Three electrons in a double well, in one dimension

Three electrons (ħ = m = 1) move in the continuum on the whole line, in the potential v(x) = −5.5 exp(−(x + 1.5)²/0.5625) − 5 exp(−(x − 1.5)²/0.5625). They have the softened Coulomb repulsion w(r) = 1/√(r² + 0.25). E is the lowest doublet.

Bounds, including those on v, orbital energies and Onsager's cost, are rounded outwards (lower ones down, upper ones up). Gaps and the percentage recovered come from the printed numbers.

Cutting the line at ±5 with Neumann conditions can only lower E, and v ≥ −0.001 outside. With one, two or three electrons out there, their repulsion dropped and the rest bounded as below, the energy is at least −6.512 − 0.001 = −6.513, −3.625 − 2 × 0.001 = −3.627 or −3 × 0.001 = −0.003. So a lower bound for |x| < 5 holds on the whole line, up to −6.513.

Inside the cuts, orbitals 1 to 7 have energies of at least −3.625, −3.227, −0.788, −0.442, 0.133, 0.216, 0.808. Dropping w gives E ≥ −2 × 3.625 − 3.227 = −10.477.

Onsager: w is positive definite, so the three electrons with countercharges 1.4 and 1.1 at −1.5 and 1.5 have energy ≥ 0, self-terms included. In place of their repulsion, v gains 1.4w(|x + 1.5|) + 1.1w(|x − 1.5|), at a cost of ½(3 + 1.4² + 1.1²)w(0) + 1.54w(3) ≤ 6.677. The new levels inside the cuts give E ≥ −2 × 0.971 − 0.933 − 6.677 = −9.552, recovering 42% of w's effect (about 2.18).

A preliminary trial state gives E ≤ −8.29. Bazley's inequality w ≥ P[P(w + c)⁻¹P]⁻¹P − c holds for any projection P and shift c > 0. If P keeps the orbital products with energy under the cutoff −8.29 + 3c, all others stay at or above −8.29, and a finite matrix gives the bound. Projected singly, the pairs in the orbitals (1,1,2), even or odd under exchange, would trade means for harmonic means:
pair | number | ⟨w⟩ | 1/⟨1/(w + 0.05)⟩ − 0.05
(1,1) even | 1 | 1.519 | 1.389
(1,2) odd | 1.5 | 0.344 − 0.002 ≈ 0.342 | 0.330
(1,2) even | 0.5 | 0.344 + 0.002 ≈ 0.346 | 0.331
First order is about −10.477 + 1.519 + 1.5 × 0.342 + 0.5 × 0.346 ≈ −8.272. The cutoff −8.14 keeps two doublets and gives −8.421. The best trial state's main configurations in the first eight orbitals have these uncertified weights.
orbitals | energy | in that matrix's lowest state | in the best trial state (hard-wall orbitals)
(1,1,2) | −2 × 3.625 − 3.227 = −10.477 | 1.0000 | 0.9929
(1,2,5) | −3.625 − 3.227 + 0.133 = −6.719 | left out | 0.0014
(1,1,4) | −2 × 3.625 − 0.442 = −7.692 | left out | 0.0008
(2,3,3) | −3.227 − 2 × 0.788 = −4.803 | left out | 0.0008
(1,2,4) | −3.625 − 3.227 − 0.442 = −7.294 | left out | 0.0007
(1,2,7) | −3.625 − 3.227 + 0.808 = −6.044 | left out | 0.0006
(1,1,3) | −2 × 3.625 − 0.788 = −8.038 | left out | 0.0006
all others | – | under 0.0005 | 0.0022

Rayleigh–Ritz with walls at ±5 gives upper bounds, and gaps are relative to w's effect, 2.18.
c | cutoff | Neumann states | lower | upper | gap | time
0.05 | −8.14 | 2 | −8.43 | −8.27 | 7.3% | 30 ms
0.3 | −7.39 | 6 | −8.39 | −8.27 | 5.5% | 30 ms
1 | −5.29 | 25 | −8.336 | −8.285 | 2.3% | 30 ms
2 | −2.29 | 93 | −8.312 | −8.297 | 0.69% | 50 ms
3 | 0.71 | 230 | −8.3051 | −8.2996 | 0.25% | 70 ms
7 | 12.71 | 1245 | −8.30152 | −8.30102 | 0.023% | 0.82 s
With fewer states, Neumann cuts at ±2 give −10.084 inside but only −11.316 outside, and walls there give −5.383. Neumann cuts at ±3 give −8.350 inside and −6.638 outside, and walls there give −8.253. Altogether −8.30152 ≤ E ≤ −8.30102.

Other repulsions give:
w | E
0.1/√(r² + 0.25) | [−10.25614, −10.25610]
0.25/√(r² + 0.25) | [−9.92695, −9.92677]
0.5/√(r² + 0.25) | [−9.38139, −9.38083]
1.5/√(r² + 0.25) | [−7.2443, −7.2365]